Density-matrix bounds for triplet PH as its bond stretches, (4e, 6o)

The bond length is set to r = 1.44, 1.7, 2.1, 2.4, 2.9 and 3.6 Å. At each point H is the Coulomb Hamiltonian of 4 electrons in the 6 natural orbitals of a ³A₂ CASSCF/def2-SVP solution, with 6 inner orbitals (4 a₁, 1 b₁, 1 b₂) kept full. This finite model is defined by its integrals in double precision, and its lower bounds say nothing about the continuum.

Orbitals at 1.44 Å (C2v labels; main atomic weights; outer means beyond the valence shells):
1 (a₁): σ; H 1s 48%, P 3p 34%
2 (b₁), 3 (b₂): P 3pπ
4 (a₁): σ*; H 1s 49%, P 3p 41%
5 (a₁), 6 (a₂): outer P dδ

E(r) is H's lowest triplet eigenvalue, in millihartree (mEh) from −341.169 hartree. The correlation energy will mean its depth below Φ, the high-spin determinant of these orbitals with most weight in that state. How do the lower bounds hold up along this path, and what do they prove about its shape?

Energy bounds are rounded outwards (lower ones down, upper ones up). The gaps and percentages that follow come from the printed numbers, and are rounded up where marked ≤.

⟨H⟩ is linear in the one- and two-electron density matrices (the moments), so its minimum under conditions that every state obeys is a lower bound, here certified in interval arithmetic. The minimizing moments are called the optimum. With annihilators a, occupations n = a†a and their total N, ⟨B†B⟩ ≥ 0 for any linear combination B of monomials aa (D), a†a† (Q) or a†a (G). For aaa (T1) or a†aa (T2), the three-electron terms cancel in ⟨B†B + BB†⟩ ≥ 0. With S_z = S = 1, the sum rules are ⟨X(N↑ − 3)⟩ = ⟨X(N↓ − 1)⟩ = ⟨XS₊⟩ = 0 for X = 1 or a†a.

Full CI gives the trial state Ψ (³A₂), which is numerically exact, so the gaps below are the lower bounds' own slack.
r | natural occupations | weight of Φ | correlation energy | E ≤
1.44 Å | 1.98 1.00 1.00 0.02 0.00 0.00 | 0.98 | 22.5 | −22.870
1.7 Å | 1.94 1.00 1.00 0.06 0.00 0.00 | 0.96 | 29.8 | −8.582
2.1 Å | 1.82 1.00 1.00 0.18 0.00 0.00 | 0.89 | 50.5 | 29.095
2.4 Å | 1.65 1.00 1.00 0.35 0.00 0.00 | 0.78 | 74.3 | 49.326
2.9 Å | 1.34 1.00 1.00 0.66 0.00 0.00 | 0.55 | 124 | 63.673
3.6 Å | 1.12 1.00 1.00 0.88 0.00 0.00 | 0.40 | 180 | 67.431
At 2.9 Å and 3.6 Å, Φ is a poor reference. It may lie well above the Hartree–Fock determinant, which would make the relative gaps there look smaller.

Lower bounds, with each gap as a share of the correlation energy:
r | DQ | DQG | DQG+T1 | DQG+T1+T2
1.44 Å | −34.30 (51%) | −22.998 (0.57%) | −22.897 (0.12%) | −22.871 (≤ 0.0045%)
1.7 Å | −13.03 (15%) | −8.616 (0.11%) | −8.594 (0.040%) | −8.583 (≤ 0.0034%)
2.1 Å | 24.03 (10%) | 29.030 (0.13%) | 29.072 (0.046%) | 29.094 (≤ 0.0020%)
2.4 Å | 43.81 (7.4%) | 49.230 (0.13%) | 49.294 (0.043%) | 49.325 (≤ 0.0014%)
2.9 Å | 58.41 (4.2%) | 63.576 (0.078%) | 63.630 (0.035%) | 63.672 (≤ 0.00081%)
3.6 Å | 62.57 (2.7%) | 67.368 (0.035%) | 67.389 (0.023%) | 67.430 (≤ 0.00056%)
mean seconds | 0.1 | 0.2 | 0.3 | 1.5

Next is the DQG optimum, uncertified. An eigenvalue is the least value of a condition's mean square over B with coefficients of norm 1 (– if above −10⁻⁵).
r | DQG gap | largest difference from Ψ's occupations | T1 eigenvalue | T2 eigenvalue | gap closed by T1
1.44 Å | 0.128 | 0.0002 | −0.00081 | −0.0015 | 79%
1.7 Å | 0.034 | 0.0001 | −0.00008 | −0.00017 | 65%
2.1 Å | 0.065 | 0.0005 | −0.00016 | −0.00049 | 65%
2.4 Å | 0.096 | 0.0009 | −0.00025 | −0.00078 | 67%
2.9 Å | 0.097 | 0.0008 | −0.00026 | −0.00094 | 56%
3.6 Å | 0.063 | 0.0004 | −0.00026 | −0.00078 | 33%

At 1.44 Å, where the DQG gap is largest in mEh, Ψ has the leading weights |211000⟩ 0.982, |011200⟩ 0.0089, |111100⟩ 0.0043 (digits are occupations of that point's natural orbitals, in order). The DQG optimum violates T1, for example on orbitals 1 [σ], 2 [P 3pπ], 4 [σ*] and 5 [outer P dδ]. Take B₁ = a₄↑a₂↑a₁↑ and B₂ = a₅↑a₂↑a₁↑ (braces are anticommutators).
rounded mean of | Ψ | DQG
{B₁†, B₁} = n₁↑n₂↑n₄↑ + (1−n₁↑)(1−n₂↑)(1−n₄↑) = 1 − n₁↑ − n₂↑ − n₄↑ + n₁↑n₂↑ + n₁↑n₄↑ + n₂↑n₄↑ | 0.0011 | 0.0004
{B₂†, B₂} = n₁↑n₂↑n₅↑ + (1−n₁↑)(1−n₂↑)(1−n₅↑) | 0.0005 | 0.0002
{B₁†, B₂} = [n₁↑n₂↑ − (1−n₁↑)(1−n₂↑)]a†₄↑a₅↑ = −(1 − n₁↑ − n₂↑)a†₄↑a₅↑ | 0.0007 | 0.0007
In the last column the cross term's size exceeds the Cauchy–Schwarz limit √(0.0004×0.0002) = 0.0003. For B = B₁ − B₂, ⟨B†B + BB†⟩ = 0.0004 + 0.0002 − 2×0.0007 = −0.0008, against 0.0002 in Ψ. Alone, this 2×2 block gives E ≥ −22.988, closing 7.8% of the gap.

That optimum also violates T2, for example on orbitals 2, 3 [P 3pπ], 4 [σ*] and 5 [outer P dδ]. Take B₁ = a†₂↑a₅↑a₃↑ and B₂ = a†₂↑a₄↑a₃↑.
rounded mean of | Ψ | DQG
{B₁†, B₁} = (1−n₂↑)n₃↑n₅↑ + n₂↑(1−n₃↑)(1−n₅↑) = n₂↑ − n₂↑n₃↑ − n₂↑n₅↑ + n₃↑n₅↑ | 0.0021 | 0.0008
{B₂†, B₂} = (1−n₂↑)n₃↑n₄↑ + n₂↑(1−n₃↑)(1−n₄↑) | 0.0021 | 0.0008
{B₁†, B₂} = [(1−n₂↑)n₃↑ − n₂↑(1−n₃↑)]a†₅↑a₄↑ = −(n₂↑ − n₃↑)a†₅↑a₄↑ | −0.0015 | −0.0015
In the last column the cross term's size exceeds the Cauchy–Schwarz limit √(0.0008×0.0008) = 0.0008. For B = B₁ + B₂, ⟨B†B + BB†⟩ = 0.0008 + 0.0008 − 2×0.0015 = −0.0014, against 0.0012 in Ψ. Alone, this 2×2 block gives E ≥ −22.991, closing 5.5% of the gap.

At 3.6 Å, Ψ has the leading weights |211000⟩ 0.402, |111100⟩ 0.315, |011200⟩ 0.280. The DQG optimum violates T2, for example on orbitals 2, 3 [P 3pπ] and 5, 6 [outer P dδ]. Take B₁ = a†₂↓a₅↓a₅↑ and B₂ = a†₆↑a₅↑a₃↑.
rounded mean of | Ψ | DQG
{B₁†, B₁} = (1−n₂↓)n₅↑n₅↓ + n₂↓(1−n₅↑)(1−n₅↓) = n₂↓ − n₂↓n₅↑ − n₂↓n₅↓ + n₅↑n₅↓ | 0.07887 | 0.07923
{B₂†, B₂} = n₃↑n₅↑(1−n₆↑) + (1−n₃↑)(1−n₅↑)n₆↑ | 0.00022 | 0.00011
{B₁†, B₂} = −[n₅↑ + (1−n₅↑)]a†₅↓a†₆↑a₃↑a₂↓ = −a†₅↓a†₆↑a₃↑a₂↓ | 0.00413 | 0.00399
In the last column the cross term's size exceeds the Cauchy–Schwarz limit √(0.07923×0.00011) = 0.00295. For B = B₁ − 14B₂, ⟨B†B + BB†⟩ = 0.07923 + 196×0.00011 − 28×0.00399 = −0.01093, against 0.00635 in Ψ. Alone, this 2×2 block, the better of two tried, gives E ≥ 67.387, closing 30% of the gap.

One point's lower bound and another's upper bound enclose E(3.6 Å) − E(1.44 Å), which the trial energies put at 90.301.
conditions | at least | at most | width over that
DQG | 67.368 − (−22.870) = 90.238 | 67.431 − (−22.998) = 90.429 | 0.21%
DQG+T1 | 67.389 − (−22.870) = 90.259 | 67.431 − (−22.897) = 90.328 | 0.076%
DQG+T1+T2 | 67.430 − (−22.870) = 90.3 | 67.431 − (−22.871) = 90.302 | 0.0022%
DQ proves that 1.44 Å is the lowest of these points in this orbital space.